Casimir bounds for Mn₈ as an elongated triangular bipyramid

All 8 sites are Mn²⁺ (s = 5/2). H = Σ J Sᵢ·Sⱼ over 15 bonds (model values, cm⁻¹):
J = 3 on 1–2, 1–3, 1–4, 1–7, 2–3, 2–5, 2–7, 3–6, 3–7, 4–5, 4–6, 5–6
J = 1 on 4–8, 5–8, 6–8
Bound E₀, the lowest of its 1,679,616 energies, by splitting H into solvable pieces.

Bounds are rounded outwards (lower ones down, upper ones up). Gaps, the slack and its shares come from the printed numbers.

If H is a sum of pieces, E₀ is at least the sum of their lowest eigenvalues. S(A) sums the spins on the sites A, so S(A)² = Σ s(s+1) + 2Σ Sᵢ·Sⱼ. Two such spins of sizes a and b, coupled to c (written a ⊗ b → c), have S(A)·S(B) = [c(c+1) − a(a+1) − b(b+1)]/2. Images are under the 6 symmetries generated by (2 3)(5 6) and (1 2)(4 5).

Minimizing each bond, E₀ ≥ −12×3×(5/2)×(5/2 + 1) − 3×(5/2)×(5/2 + 1) = −341.25. That would need S₁·S(2,3,4,7) = −4×8.75 = −35, below its minimum −27.5.

A star is a site with some of its neighbours. A linear program shares the couplings among stars:
  1.5 S₁·S(2,3,4,7) ≥ −1.5×(5/2)×(10 + 1) = −41.25; likewise S₂·S(1,3,5,7) and S₃·S(1,2,6,7)
  S₄·S(1,5,6,8) ≥ −(5/2)×(10 + 1) = −27.5; likewise S₅·S(2,4,6,8) and S₆·S(3,4,5,8)
  0.5 S₄·S(1,5,6) ≥ −0.5×(5/2)×(15/2 + 1) = −10.625; likewise S₅·S(2,4,6) and S₆·S(3,4,5)
  1.5 S₇·S(1,2,3) ≥ −1.5×(5/2)×(15/2 + 1) = −31.875
Pairs in several pieces get their full J: 2×1.5 = 3 on 1–2, 1–7; 1.5 + 1 + 0.5 = 3 on 1–4; 2×1 + 2×0.5 = 3 on 4–5 (and pairs equivalent by symmetry). So E₀ ≥ −3×41.25 − 3×27.5 − 3×10.625 − 31.875 = −270. No weights do better: ⟨Sᵢ·Sⱼ⟩ = −85/12 on 1–2, 1–3, 1–7, 2–3, 2–7, 3–7; −6.25 on 1–4, 2–5, 3–6, 4–8, 5–8, 6–8; −7.5 on 4–5, 4–6, 5–6 obeys all such inequalities at this energy. But it makes S(1,2,3,7)² = 35 + 2×(−6×85/12) = −50, below its minimum 0.

Adding triangles and tetrahedra:
  1.5 S(1,2,3,7)² ≥ 0
  0.5 S(4,5,6,8)² ≥ 0
  S(4,5,6)² ≥ (1/2)×(3/2) = 0.75
  3 S₁·S₄ ≥ −3×(5/2)×(5/2 + 1) = −26.25; likewise S₂·S₅ and S₃·S₆
Pairs in several pieces get their full J: 2 + 1 = 3 on 4–5 (and pairs equivalent by symmetry). Subtract the squares' s(s+1) terms, 11×8.75 = 96.25. So E₀ ≥ 0.75 − 3×26.25 − 96.25 = −174.25. Bicliques such as S(1,2)·S(3,7) gain nothing.

S(A)², S(B)² and S(A)·S(B) commute, so mixed pieces are solvable too, bonded or not:
  1.06 S₁·S(2,3,4,7) + 0.22 S(2,3,4,7)² is least at 5/2 ⊗ 6 → 7/2: 1.06×(−17.5) + 0.22×42 = −9.31 [3 images]
  0.42 S₄·S(1,5,6,8) + 0.085 S(1,5,6,8)² is least at 5/2 ⊗ 6 → 7/2: 0.42×(−17.5) + 0.085×42 = −3.78 [3 images]
  −0.17 S₁·S(5,6,8) + 0.06 S(5,6,8)² is least at 5/2 ⊗ 7/2 → 6: −0.17×8.75 + 0.06×15.75 = −0.5425 [3 images]
  0.72 S₄·S(1,5,6) + 0.16 S(1,5,6)² is least at 5/2 ⊗ 11/2 → 3: 0.72×(−16.25) + 0.16×35.75 = −5.98 [3 images]
  −0.62 S₄·S(2,3,7) + 0.22 S(2,3,7)² is least at 5/2 ⊗ 7/2 → 6: −0.62×8.75 + 0.22×15.75 = −1.96 [3 images]
  −0.14 S₁·S(5,6) + 0.055 S(5,6)² is least at 5/2 ⊗ 3 → 11/2: −0.14×7.5 + 0.055×12 = −0.39 [3 images]
  0.18 S₇·S(1,4) + 0.4 S(1,4)² is least at 5/2 ⊗ 0 → 5/2: 0.18×0 + 0.4×0 = 0 [3 images]
Pairs in several pieces get their full J: 2×1.06 + 2×0.44 = 3 on 1–2; 1.06 + 0.8 + 0.72 + 0.42 = 3 on 1–4; 0.44 + 0.32 + 0.17 − 0.14 − 0.17 − 0.62 = 0 on 1–5; 1.06 + 4×0.44 + 0.18 = 3 on 1–7; 0.17 − 0.17 = 0 on 1–8; 2×0.72 + 2×0.42 + 0.32 + 0.17 + 0.12 + 0.11 = 3 on 4–5; 0.44 + 0.18 − 0.62 = 0 on 4–7; 0.42 + 2×0.17 + 2×0.12 = 1 on 4–8 (and pairs equivalent by symmetry). Subtract the squares' s(s+1) terms, 10.35×8.75 = 90.5625. So E₀ ≥ −3×9.31 − 3×3.78 − 3×0.5425 − 3×5.98 − 3×1.96 − 3×0.39 − 90.5625 = −156.45.

Any state's mean energy bounds E₀ from above. A collinear state with 3, 4, 5, 7 down frustrates 1–2, 3–7, 4–5, 6–8 and gives −9×18.75 − 2×6.25 + 6.25 + 3×18.75 = −118.75. In a coupled state Sᵢ acts as gᵢS(A) (projection theorem), with g = 1 at first. Joining A to B adds the energy K times the product S(A)·S(B), where K = Σ J gᵢgⱼ over the bonds between them:
  Align S(2,6) to 5: g = 1/2.
  Align S(4,7) to 5: g = 1/2.
  S(2,6) with S₃, 5 ⊗ 5/2 → 5/2: product (8.75 − 30 − 8.75)/2 = −15, K = 2×3×(1/2) = 3, energy −45; g scales by (30 − 15)/8.75 = 12/7 and −5/7.
  S(2,3,6) with S₅, 5/2 ⊗ 5/2 → 1: product (2 − 8.75 − 8.75)/2 = −7.75, K = 2×3×(6/7) = 36/7, energy −279/7; g scales by 1/2 and 1/2.
  S(2,3,5,6) with S(4,7), 1 ⊗ 5 → 4: product (20 − 2 − 30)/2 = −6, K = 2×3×(3/7)×(1/2) + 3×(−5/14)×(1/2) + 3×(1/2)×(1/2) = 1.5, energy −9; g scales by (2 − 6)/20 = −1/5 and 6/5.
  S₁ with S(2…7), 5/2 ⊗ 4 → 3/2: product (3.75 − 8.75 − 20)/2 = −12.5, K = 3×(−3/35) + 3×(1/14) + 2×3×(3/5) = 249/70, energy −1245/28; g scales by (8.75 − 12.5)/3.75 = −1 and 2.
  S(1…7) with S₈, 3/2 ⊗ 5/2 → 1: product (2 − 3.75 − 8.75)/2 = −5.25, K = 1×(6/5) + 1×(−1/5) + 1×(−6/35) = 29/35, energy −4.35.
So E₀ ≤ −45 − 279/7 − 9 − 1245/28 − 4.35 = −9987/70, with S = 1.

method | certified E₀ | relative gap to −147.50
15 bonds | ≥ −341.25 | 131%
+ 74 stars | ≥ −270.00 | 83%
+ 10 triangles and tetrahedra | ≥ −174.25 | 18%
+ 9 bicliques | ≥ −174.25 | 18%
21 pieces as above | ≥ −156.45 | 6.1%
best mixed pieces found (<0.1 s) | ≥ −156.38 | 6.0%
SDP, ⟨O†O⟩ ≥ 0 for O linear in the spins (9 moments, <0.1 s) | ≥ −170.89 | 16%
SDP, O quadratic (100 moments, <0.1 s) | ≥ −151.28 | 2.6%
collinear | ≤ −118.75 | 19%
coupled | ≤ −142.67 | 3.3%
matrix-product state (80 multiplets kept, S = 1, 2 s) | ≤ −147.50 | 0

Uncertified ⟨Sᵢ·Sⱼ⟩, averaged over images, in the matrix-product state (coupled state in brackets): −2.66 (−2.44) on 1–2, −7.36 (−7.21) on 1–4, −2.52 (−2.57) on 1–7, −3.39 (−3.14) on 4–5, −1.40 (−1.45) on 4–8. The last split's slack, −147.5 + 156.45 = 8.95, divides among its pieces by how far their means in that state (from unrounded correlations) exceed their minima:
piece | mean | minimum | share with images
0.18 S₇·S(1,4) + 0.4 S(1,4)² | 0.86 | 0 | 29%
0.72 S₄·S(1,5,6) + 0.16 S(1,5,6)² | −5.39 | −5.98 | 20%
−0.62 S₄·S(2,3,7) + 0.22 S(2,3,7)² | −1.54 | −1.96 | 14%
0.42 S₄·S(1,5,6,8) + 0.085 S(1,5,6,8)² | −3.41 | −3.78 | 12%
1.06 S₁·S(2,3,4,7) + 0.22 S(2,3,4,7)² | −8.99 | −9.31 | 11%
−0.14 S₁·S(5,6) + 0.055 S(5,6)² | −0.14 | −0.39 | 8%
−0.17 S₁·S(5,6,8) + 0.06 S(5,6,8)² | −0.36 | −0.5425 | 6%